Bottom of the lowest band, from local energies, in a tetragonal lattice with space group P4/nnc

A particle in the infinite continuum has H = −∇² + V, where

V = −0.4 C₁ + 0.5 C₂
C₁ = sin x sin z + sin y sin z
C₂ = sin 2x cos y sin 2z − cos x sin 2y sin 2z

The coordinates are the phases bᵢ·r of the cell's reciprocal basis, so ∇² = ∂x² + ∂y² + 0.25∂z², with energies in units of ħ²b₁²/2m. Reciprocal vectors G = (h, j, l) have integer entries, and |G|² = h² + j² + 0.25l². Bound the least energy E₀, which is measured from V's mean.

Bounds are rounded outwards (lower ones down, upper ones up). Percentages come from the printed numbers.

Term by term V ≥ −(0.4×2 + 0.5×2) = −1.8, and subdividing the cell proves V ≥ v = −0.807. To improve on E₀ ≥ −0.807, write H = (∇ + ∇S)†·(∇ + ∇S) + ε, with S real and periodic. Here ε = V + ∇²S − |∇S|² is the local energy of exp(−S). The first term is nonnegative and annihilates exp(−S), so min ε ≤ E₀ ≤ max ε (Barta).

Build S from C₁ and C₂. Each symmetrized wave C below has −∇²C = tC, so its coefficient in ∇Cᵢ·∇Cⱼ is that in CᵢCⱼ times (tᵢ + tⱼ − t)/2.

wave | t | size at most
C₁ | 1.25 | 2
C₂ | 6 | 2
C₃ = cos 2z | 1 | 1
C₄ = sin x sin y | 2 | 1
C₅ = sin x sin y cos 2z | 3 | 1
C₆ = cos 2x + cos 2y | 4 | 2
C₇ = cos 4z | 4 | 1
C₈ = cos 2x cos 2z + cos 2y cos 2z | 5 | 2
C₉ = sin x sin y cos 4z | 6 | 1
C₁₀ = cos 2x cos 4z + cos 2y cos 4z | 8 | 2
C₁₁ = sin 3x sin y + sin x sin 3y | 10 | 2
C₁₂ = cos 3x cos y cos z − cos x cos 3y cos z | 10.25 | 2
C₁₃ = cos 3x cos y cos 3z − cos x cos 3y cos 3z | 12.25 | 2
C₁₄ = sin 3x sin y cos 4z + sin x sin 3y cos 4z | 14 | 2
C₁₅ = cos 4x + cos 4y | 16 | 2
C₁₆ = sin 3x sin 3y | 18 | 1
C₁₇ = cos 4x cos 2y + cos 2x cos 4y | 20 | 2
C₁₈ = cos 4x cos 4z + cos 4y cos 4z | 20 | 2
C₁₉ = sin 3x sin 3y cos 4z | 22 | 1
C₂₀ = cos 4x cos 2y cos 4z + cos 2x cos 4y cos 4z | 24 | 2

C₁² = 1/2 − (1/2) C₃ + C₄ − C₅ − (1/4) C₆ + (1/4) C₈, so |∇C₁|² = 5/8 − (3/8) C₃ + (1/4) C₄ + (1/4) C₅ + (3/16) C₆ − (5/16) C₈
C₁C₂ = −(1/4) C₁₂ + (1/4) C₁₃, so ∇C₁·∇C₂ = (3/8) C₁₂ − (5/8) C₁₃
C₂² = 1/4 − (1/4) C₄ + (1/8) C₆ − (1/4) C₇ + (1/4) C₉ − (1/8) C₁₀ − (1/4) C₁₁ + (1/4) C₁₄ − (1/8) C₁₅ − (1/4) C₁₆ − (1/8) C₁₇ + (1/8) C₁₈ + (1/4) C₁₉ + (1/8) C₂₀, so |∇C₂|² = 3/2 − (5/4) C₄ + (1/2) C₆ − C₇ + (3/4) C₉ − (1/4) C₁₀ − (1/4) C₁₁ − (1/4) C₁₄ + (1/4) C₁₅ + (3/4) C₁₆ + (1/2) C₁₇ − (1/2) C₁₈ − (5/4) C₁₉ − (3/4) C₂₀

For S = s₁C₁ + s₂C₂, ε has mean −0.625 s₁² − 1.5 s₂², and its terms include C₁ times −0.4 − 1.25 s₁ and C₂ times 0.5 − 6 s₂.

The coefficients −0.32 and 1/12 would make ∇²S cancel V. Tuned for a term-by-term estimate, S = −0.32 C₁ + 0.083 C₂ gives
ε = −0.0743335 + 0.002 C₂ + 0.0384 C₃ − 0.01698875 C₄ − 0.0256 C₅ − 0.0226445 C₆ + 0.006889 C₇ + 0.032 C₈ − 0.00516675 C₉ + 0.00172225 C₁₀ + 0.00172225 C₁₁ + 0.01992 C₁₂ − 0.0332 C₁₃ + 0.00172225 C₁₄ − 0.00172225 C₁₅ − 0.00516675 C₁₆ − 0.0034445 C₁₇ + 0.0034445 C₁₈ + 0.00861125 C₁₉ + 0.00516675 C₂₀.
The waves add up to at most 0.36425 in size, so E₀ ≥ −0.4386.

Tuned for the true minimum, S = −0.27 C₁ + 0.074 C₂ gives
ε = −0.0537765 − 0.0625 C₁ + 0.056 C₂ + 0.0273375 C₃ − 0.01138 C₄ − 0.018225 C₅ − 0.01640675 C₆ + 0.005476 C₇ + 0.02278125 C₈ − 0.004107 C₉ + 0.001369 C₁₀ + 0.001369 C₁₁ + 0.014985 C₁₂ − 0.024975 C₁₃ + 0.001369 C₁₄ − 0.001369 C₁₅ − 0.004107 C₁₆ − 0.002738 C₁₇ + 0.002738 C₁₈ + 0.006845 C₁₉ + 0.004107 C₂₀.
Subdivision proves −0.1728 ≤ ε ≤ 0.126 everywhere.

Since min ε is concave in S, it can be maximized numerically, and then proved by subdivision. The listed waves join S in order of their terms' sizes in the last ε above. The shortfall is measured from the upper end of −0.07518 ≤ E₀ ≤ −0.07517, which Ritz's method and a Schur complement give in 469 fully symmetric functions (the ground state is positive, so it has that symmetry).

waves in S | rounded coefficients of C₁, C₂ | E₀ ≥ | relative shortfall | time
C₁ and C₂ | −0.27, 0.075 | −0.1728 | 130% | 0.4 s
+ C₈, C₁₃ | −0.29, 0.079 | −0.1412 | 88% | 1.2 s
+ C₃, C₆, C₁₂ | −0.32, 0.081 | −0.1087 | 45% | 3.8 s
+ C₄, C₅, C₇, C₁₉, C₂₀ | −0.31, 0.082 | −0.0934 | 24% | 0.8 s
+ C₉, C₁₀, C₁₁, C₁₄, C₁₅, C₁₆, C₁₇, C₁₈ | −0.31, 0.082 | −0.0868 | 15% | 0.9 s
+ 20 more from the previous row's ε | −0.32, 0.083 | −0.0766 | 1.9% | 2.4 s

The dual of the first row minimizes the energy over densities subject only to the uncertainty relation ⟨−∇²⟩ ≥ (25/64) ⟨C₁⟩²/⟨5/8 − (3/8) C₃ + (1/4) C₄ + (1/4) C₅ + (3/16) C₆ − (5/16) C₈⟩ and those for other mixtures of C₁ and C₂. These means are uncertified:

mean of | relaxed density | ground state
C₁ | 0.71 | 0.33
C₂ | −0.033 | −0.038
−∇² | 0.13 | 0.076

Second-order perturbation theory gives −0.4²×(1/2)/1.25 − 0.5²×(1/4)/6 ≈ −0.07442, which is provably too high, by about 1.0% of |E₀|.